Effective mass along ∇z from the ground state's density, in a tetragonal lattice with space group P4̄2₁c

In the infinite continuum, H = −∇² + (∇²√ρ)/√ρ has ground state √ρ, where

ρ = 1 + 0.4 C₁ + 0.3 C₂ − 0.4 C₃
C₁ = cos x cos z + cos y cos z
C₂ = cos x sin 2z − cos y sin 2z
C₃ = sin x sin y sin 2z

The coordinates are the phases of the reciprocal basis vectors, in which ∇² = ∂x² + ∂y² + 0.75∂z². For small k along ∇z the lowest band is φ|k|². Bound φ = m/m*, which is also a mean-field condensate's superfluid fraction at this density.

Bounds are rounded outwards (lower ones down, upper ones up). Percentages come from the printed numbers.

For periodic u, the state √ρ exp(iκ(z + u)) has energy κ²J, where J = ⟨ρ|∇(z + u)|²⟩ is a mean over the cell. The best u is exact to order κ², so φ = min J/0.75. Subdividing the cell proves 0.19 ≤ ρ ≤ 1.81, so φ ≥ 0.19. By Cauchy–Schwarz, any conserved current also gives a lower bound. A uniform one gives φ ≥ 1/⟨1/ρ⟩ ≥ 0.81, and straight streamlines (Leggett) the mean of each line's harmonic mean, φ ≥ 0.82. At fixed z, ρ averages to 1, so no u(z) improves on φ ≤ 1.

Any u has a residual r = ∇·ρ∇(z + u), and correcting it would lower J by exactly ⟨r (−∇·ρ∇)⁻¹ r⟩. Replacing ρ there by its extremes puts the minimum between J − R/0.19 and J − R/1.81, where R = ⟨r (−∇²)⁻¹ r⟩. These 15 waves are needed, with −∇²f = tf:

wave | t | mean square
f₁ = cos x sin z + cos y sin z | 1.75 | 1/2
f₂ = cos x cos 2z − cos y cos 2z | 4 | 1/2
f₃ = sin x sin y cos 2z | 5 | 1/8
f₄ = sin 2z | 3 | 1/2
f₅ = cos 2x cos z − cos 2y cos z | 4.75 | 1/2
f₆ = cos x cos y sin 2z | 5 | 1/8
f₇ = sin 2x sin y cos z + sin x sin 2y cos z | 5.75 | 1/4
f₈ = cos 2x sin 2z + cos 2y sin 2z | 7 | 1/2
f₉ = cos 2x cos 3z − cos 2y cos 3z | 10.75 | 1/2
f₁₀ = sin 2x sin y cos 3z + sin x sin 2y cos 3z | 11.75 | 1/4
f₁₁ = sin 4z | 12 | 1/2
f₁₂ = cos x cos y sin 4z | 14 | 1/8
f₁₃ = cos 2x sin 4z + cos 2y sin 4z | 16 | 1/2
f₁₄ = sin 2x sin y sin 4z − sin x sin 2y sin 4z | 17 | 1/4
f₁₅ = cos 2x cos 2y sin 4z | 20 | 1/8

∇z·∇C₁ = −0.75 f₁, ∇z·∇C₂ = 1.5 f₂ and ∇z·∇C₃ = 1.5 f₃. So u = 0 has r = −0.3 f₁ + 0.45 f₂ − 0.6 f₃ and R = 0.3²×(1/2)/1.75 + 0.45²×(1/2)/4 + 0.6²×(1/8)/5 ≈ 0.06003, giving 0.578 ≤ φ ≤ 0.956, which gains nothing from below. Next vary u in f₁, f₂ and f₃.

−∇·(C₁∇f₁) = (3/4) f₄ + (5/2) f₆ + (7/8) f₈
−∇·(C₂∇f₁) = (5/16) f₅ − (17/16) f₉
−∇·(C₃∇f₁) = (5/16) f₇ − (17/16) f₁₀
−∇·(C₁∇f₂) = (7/8) f₅ + (13/8) f₉
−∇·(C₂∇f₂) = 3 f₁₁ − 7 f₁₂ + 2 f₁₃
−∇·(C₃∇f₂) = 2 f₁₄
−∇·(C₁∇f₃) = (9/8) f₇ + (15/8) f₁₀
−∇·(C₂∇f₃) = (9/4) f₁₄
−∇·(C₃∇f₃) = (3/4) f₁₁ − f₁₃ + (5/4) f₁₅

With coefficients c₁, c₂ and c₃, J = 0.75 + 0.3 c₁ − 0.45 c₂ + 0.15 c₃ + 0.875 c₁² + 2 c₂² + 0.625 c₃². Near its minimum, u = −0.17 f₁ + 0.11 f₂ − 0.12 f₃ has J ≈ 0.6900 and
r = −0.0025 f₁ + 0.01 f₂ + 0.051 f₄ − 0.0225625 f₅ + 0.17 f₆ + 0.03275 f₇ + 0.0595 f₈ − 0.1256875 f₉ + 0.16225 f₁₀ − 0.135 f₁₁ + 0.231 f₁₂ − 0.018 f₁₃ + 0.169 f₁₄ − 0.06 f₁₅.
Then R ≈ 0.00451 (its largest parts being 17% from f₁₁, 16% from f₉ and 16% from f₆), so 0.888 ≤ φ ≤ 0.917. The best u has the symmetry of ∇z·∇ρ, and all such waves up to a cutoff give:

symmetrized waves in u | J/0.75 ≤ | φ ≥ | φ ≤ | width/(1 − φ) | time
9 with t ≤ 5 | 0.919 | 0.893 | 0.916 | 26% | 0.9 ms
22 with t ≤ 10.75 | 0.917 | 0.898 | 0.915 | 19% | 5 ms
49 with t ≤ 18 | 0.9129 | 0.9103 | 0.9126 | 2.6% | 1 ms
111 with t ≤ 31.75 | 0.91232 | 0.91181 | 0.91226 | 0.51% | 6 ms
245 with t ≤ 53 | 0.912201 | 0.912152 | 0.912196 | 0.050% | 8 ms
469 with t ≤ 84 | 0.9121891 | 0.9121835 | 0.9121885 | 0.0057% | 28 ms

So 1.0962646 ≤ m*/m ≤ 1.0962707. Second order in ρ − 1 gives 1 − 0.06003/0.75, which is provably too high, by about 8.9% of 1 − φ. Along ∇x, φ lies in [0.9644, 0.9645], so that direction is lighter.

Changing the modulation gives:

ρ | second order | certified φ
1 + 0.2 C₁ + 0.15 C₂ − 0.2 C₃ | 0.9800 | [0.9795, 0.9796]
1 + 0.3 C₂ − 0.4 C₃ | 0.9543 | [0.9515, 0.9516]
1 + 0.4 C₁ − 0.4 C₃ | 0.9537 | [0.9500, 0.9501]
1 + 0.4 C₁ + 0.3 C₂ | 0.9320 | [0.9265, 0.9266]